²⁷Mg in the p1/2–s1/2–d5/2 shell model with pairing and quadrupole forces

²⁷Mg is modelled as six protons and nine neutrons outside an inert ¹²C core, in the finite basis of the orbits 0p1/2, 1s1/2 and 0d5/2 at ε = 0, 3.1 and 3.9 MeV. They interact only through isovector pairing of time-reversed states, with G = 1 MeV (so that a J = 0 pair in one orbit gains (j + ½)G), and the force −0.2 MeV·(r₁r₂/b²)² P₂(cos θ₁₂) between distinct nucleons, for oscillator orbitals of length b. Bound the ground-state energy E, the lowest of 302 levels.

Bounds are rounded outwards (lower ones down, upper ones up). Gaps come from the printed numbers.

Diagonal elements of the interaction V, in MeV:
p1/2–p1/2, J = 0, 1: −1.00, 0
p1/2–s1/2, J = 0, 1: 0, 0 (T = 0) and 0, 0 (T = 1)
p1/2–d5/2, J = 2, 3: 0, 0 (T = 0) and 0, 0 (T = 1)
s1/2–s1/2, J = 0, 1: −1.00, 0
s1/2–d5/2, J = 2, 3: 0.08, −0.40 (T = 0) and −0.08, 0.40 (T = 1)
d5/2–d5/2, J = 0…5: −3.56, −0.37, −0.06, 0.23, 0.28, −0.20
Between J = 0 pairs in p1/2, s1/2, d5/2, V ≈ [−1.00, −1.00, −1.73; −1.00, −1.00, −2.42; −1.73, −2.42, −3.56].

Average over all determinants of protons (p1/2)² (s1/2)² (d5/2)², neutrons (p1/2)² (s1/2)² (d5/2)⁵. Pair counts times means of the unrounded V, isospin 0 then 1, are 3·0 + 3·(−1.000) for p1/2–p1/2, 3·0 + 3·(−1.000) for s1/2–s1/2, 7·(−0.200) + 21·0.200 for s1/2–d5/2 and (35/6)·(−0.080) + (91/6)·(−0.088) for d5/2–d5/2, with a mean of 0 for the other 44 pairs. With Σε = 39.7, this centroid gives E ≤ 34.70.

H is the sum over 105 pairs of V + (ε₁ + ε₂)/14, whose lowest eigenvalues, with their (J, T), are at least −5.404 (0⁺, 1), −0.237 (3⁺, 0), −0.174 (1⁺, 0) and −0.095 (0⁺, 1). So E ≥ 105·(−5.404) ≥ −567.42. By Sasaki's bound one pair state holds at most (15 − 1)/2 = 7 pairs, so filling the multiplets gives E ≥ 21·(−5.404) + 49·(−0.237) + 21·(−0.174) + 14·(−0.095) ≥ −130.09.

Minimizing ⟨H⟩ over two-body density matrices that obey necessary conditions gives a lower bound. Coupled to good angular momentum, the matrix has 30 entries, with ⟨T²⟩ ≥ 15/4. D, Q and G require ⟨O†O⟩ ≥ 0 for O = aa, a†a† and a†a, and T1 and T2 require ⟨O†O + OO†⟩ ≥ 0 for a†a†a† and a†a†a, in blocks labelled by the rank, parity and isospin of O. Where a row's optimum clearly violates a block not yet imposed, one is named. The last row gives up isospin averaging, to fix exactly Z = 6 valence protons.
conditions | blocks, largest size | E ≥ | gap | violated eigenvalue | time
D | 16, 3 | −567.37 | 8846% | G(1⁺, 0): −11 | 20 ms
DQ | 32, 3 | −19.70 | 708% | G(1⁺, 0): −0.87 | 30 ms
DG | 36, 3 | 20.91 | 105% | Q(3⁺, 0): −0.25 | 40 ms
DQG | 52, 3 | 23.67 | 64% | T2(5/2⁺, 1/2): −0.082 | 50 ms
+T1 | 75, 8 | 23.67 | 64% | T2(5/2⁺, 1/2): −0.082 | 90 ms
+T2 | 102, 24 | 24.79 | 47% | – | 0.2 s
+sharp Z | 110, 48 | 26.70 | 19% | – | 1 s
From above, Hartree–Fock (0.2 s) gives 32.38 and diagonalization in the better parity sector (146 states, 70 ms) gives 27.97. So 26.70 ≤ E ≤ 27.97 MeV, with the lower bound from the +sharp Z row, whose own certificate isn't printed. Gaps to that upper bound are shares of 6.73 MeV, the trial state's gain below the centroid.

In the trial state, the DQG certificate's squares make up its gap of 4.30 MeV (G 71%, Q 29%). Of its 20 G blocks, these matter most. Listed, from unrounded values, are the lowest eigenvalue at the DQ optimum, the MeV lost if the block is dropped, its squares' value in the trial state, and the main transitions in its leading square.
block | eigenvalue | loss | value | transitions
(1⁺, 0) | −0.87 | 4.4 | 0.71 | 100% d5/2→d5/2
(3⁺, 0) | −0.87 | 3.3 | 1.21 | 42% d5/2→s1/2, 30% d5/2→d5/2, 28% s1/2→d5/2
(5⁺, 0) | −0.87 | 1.0 | 0.87 | 100% d5/2→d5/2
(2⁺, 0) | −0.86 | 0.69 | 0.15 | 57% d5/2→s1/2, 43% s1/2→d5/2
(1⁻, 0) | −0.48 | 0.18 | 0.005 | 89% s1/2→p1/2, 11% p1/2→s1/2
(0⁻, 0) | −0.48 | 0.072 | 0.002 | 89% s1/2→p1/2, 11% p1/2→s1/2
(3⁻, 0) | −0.48 | 0.067 | 0.06 | 94% d5/2→p1/2, 6% p1/2→d5/2
(2⁻, 0) | −0.48 | 0.067 | 0.04 | 94% d5/2→p1/2, 6% p1/2→d5/2

The orbits' occupations (uncertified), and the number of pairs in the fullest J = 0 isotriplet, with I the total spin:
optimum | p1/2 | s1/2 | d5/2 | pairs | ⟨I²⟩
DQ | 3.62 | 2.86 | 8.53 | 11.37 | −94.6
DQG | 3.87 | 3.06 | 8.07 | 3.54 | 0.0
+T1 | 3.87 | 3.06 | 8.07 | 3.54 | 0.0
+T2 | 3.88 | 3.05 | 8.07 | 3.44 | 0.1
Hartree–Fock | 4.00 | 3.45 | 7.55 | 3.00 | 14.2
diagonalization | 3.90 | 3.24 | 7.86 | 3.11 | 8.8
The +T2 optimum is still no state, as an odd number of nucleons has ⟨I²⟩ ≥ 3/4.

Neighbouring nuclei, with the same H, have these two lower bounds and upper bound:
nucleus | DQG | +T2, proton number fixed exactly | E ≤
²⁵Mg | 10.05 | 13.27 | 16.35
²⁶Mg | 16.27 | 18.65 | 18.74
²⁷Mg | 23.67 | 26.70 | 27.97
Removing a neutron from ²⁷Mg changes E by −9.32 to −7.96 MeV.